Young-diagram inequalities for an SU(4) strip with three sites, ten squares and six hexagons per cell

For each n ∈ ℤ, the sites aₙ, bₙ and cₙ have four states (colours), P swaps two sites, and

H = Σₙ [−P(aₙ, bₙ) − P(bₙ, cₙ₊₁) + P(aₙ, cₙ) − P(aₙ, aₙ₊₁) − P(cₙ, cₙ₊₁) + P(bₙ, bₙ₊₁) + P(cₙ, aₙ₊₂)].

Bound the ground-state energy per cell, e, in exact rationals.

Bounds are rounded outwards (lower ones down, upper ones up), but values after ≈ are rounded to the nearest. The gap and percentages come from the printed bounds.

Averaged over n, let x = ⟨P(aₙ, bₙ) + P(bₙ, cₙ₊₁)⟩/2, y = ⟨P(aₙ, cₙ)⟩, z = ⟨P(aₙ, aₙ₊₁) + P(cₙ, cₙ₊₁)⟩/2, u = ⟨P(bₙ, bₙ₊₁)⟩ and v = ⟨P(cₙ, aₙ₊₂)⟩, so that e = −2x + y − 2z + u + v. A block here is two groups of sites, with one coupling inside each and one between them. The sum P(A) of all swaps in a group equals Σ(column − row) over the boxes of its Young diagram, which has at most four rows and is written by row lengths. The swaps across are P(A; B) = P(A ∪ B) − P(A) − P(B), and α⊗β → γ gives the diagrams of A, B and A ∪ B. A block's lowest level, averaged over its images under the lattice's symmetries, is a linear inequality on the means, and a linear program combines these.

Single bonds give x ≤ 1, y ≥ −1, z ≤ 1, u ≥ −1 and v ≥ −1, so e ≥ −2 − 1 − 2 − 1 − 1 = −7. Such blocks of three, four, five or six gain nothing in x, y, z, u and v alone.

Bring in the uncoupled p = ⟨P(aₙ, aₙ₊₂) + P(cₙ, cₙ₊₂)⟩/2, which must cancel in the end:
- 2P(a₁, a₃; c₁) − P(a₁, a₃) is least for [11]⊗[1] → [111], at 2(−3 + 1) − (−1) = −3, tied with [2]⊗[1] → [21], so 2y + 2v − p ≥ −3.
- −2P(a₁, a₃; a₂) + P(a₁, a₃) is least for [11]⊗[1] → [21], at −2(0 + 1) + (−1) = −3, tied with [2]⊗[1] → [3], so −4z + p ≥ −3.
Then e = −2x + (1/2)(2y + 2v − p) + (1/2)(−4z + p) + u ≥ −2 − 3/2 − 3/2 − 1 = −6. An optimal point is x = 1, y = −1, z = 1/2, u = −1, v = −1, p = −1.

Bring in the uncoupled q = ⟨P(aₙ, cₙ₊₁)⟩, which must cancel in the end:
- −2P(a₁, c₂; b₁) + P(a₁, c₂) is least for [11]⊗[1] → [21], at −2(0 + 1) + (−1) = −3, tied with [2]⊗[1] → [3], so −4x + q ≥ −3.
- −2P(a₁, c₁; c₂) + P(a₁, c₁) is least for [11]⊗[1] → [21], at −2(0 + 1) + (−1) = −3, tied with [2]⊗[1] → [3], so y − 2z − 2q ≥ −3.
Then e = (1/2)(−4x + q) + (1/4)(y − 2z − 2q) + (3/8)(2y + 2v − p) + (3/8)(−4z + p) + u + (1/4)v ≥ −3/2 − 3/4 − 9/8 − 9/8 − 1 − 1/4 = −23/4 = −5.75. An optimal point is x = 7/8, y = −1, z = 1/2, u = −1, v = −1, p = −1, q = 1/2.

All two-group blocks of up to six among nine consecutive sites (ordered a₁, b₁, c₁, a₂, …), with 17 unknowns, give e ≥ −902/163 ≈ −5.5337 from 11 inequalities, a separate certificate that is not printed. The uncoupled p and q were picked with hindsight, by trying subsets of the means in this program's certificate.

From above, take products of antisymmetrized blocks. A swap is −1 inside one, and between blocks its mean is the chance of equal colours. Periods of 1, 2, 3 and 4 cells were searched.
- Single sites, repeated every two cells: give colour 1 to a₁, b₁, a₂ and colour 2 to c₁, b₂, c₂. Then x = (2×1 + 2×0)/4 = 1/2, y = 0, z = 1, u = 0 and v = 0, so e ≤ −3.
- Pairs, repeated every two cells: antisymmetrize b₁b₂ in colours {1, 2}; give colour 1 to a₁, a₂ and colour 2 to c₁, c₂. Then x = 1/2, y = 0, z = 1, u = (−1 + 1/2)/2 = −1/4 and v = 0, so e ≤ −13/4 = −3.25.
- Up to four sites: nothing lower was found.

Numerically, weighted clusters of 8 sites certify e ≥ −4.999 (0.8 s for the best cluster tried), and a matrix-product state of bond dimension 32 certifies e ≤ −4.063 (22 s). The gap between the rational bounds −902/163 (from all two-group blocks) and −13/4 is 2.28, about 60% of the best upper bound's depth below the infinite-temperature energy of −0.25.

The matrix-product state has x = 0.546, y = −0.292, z = 0.891, u = −0.642, v = −0.255, p = 0.859 and q = 0.090 (uncertified).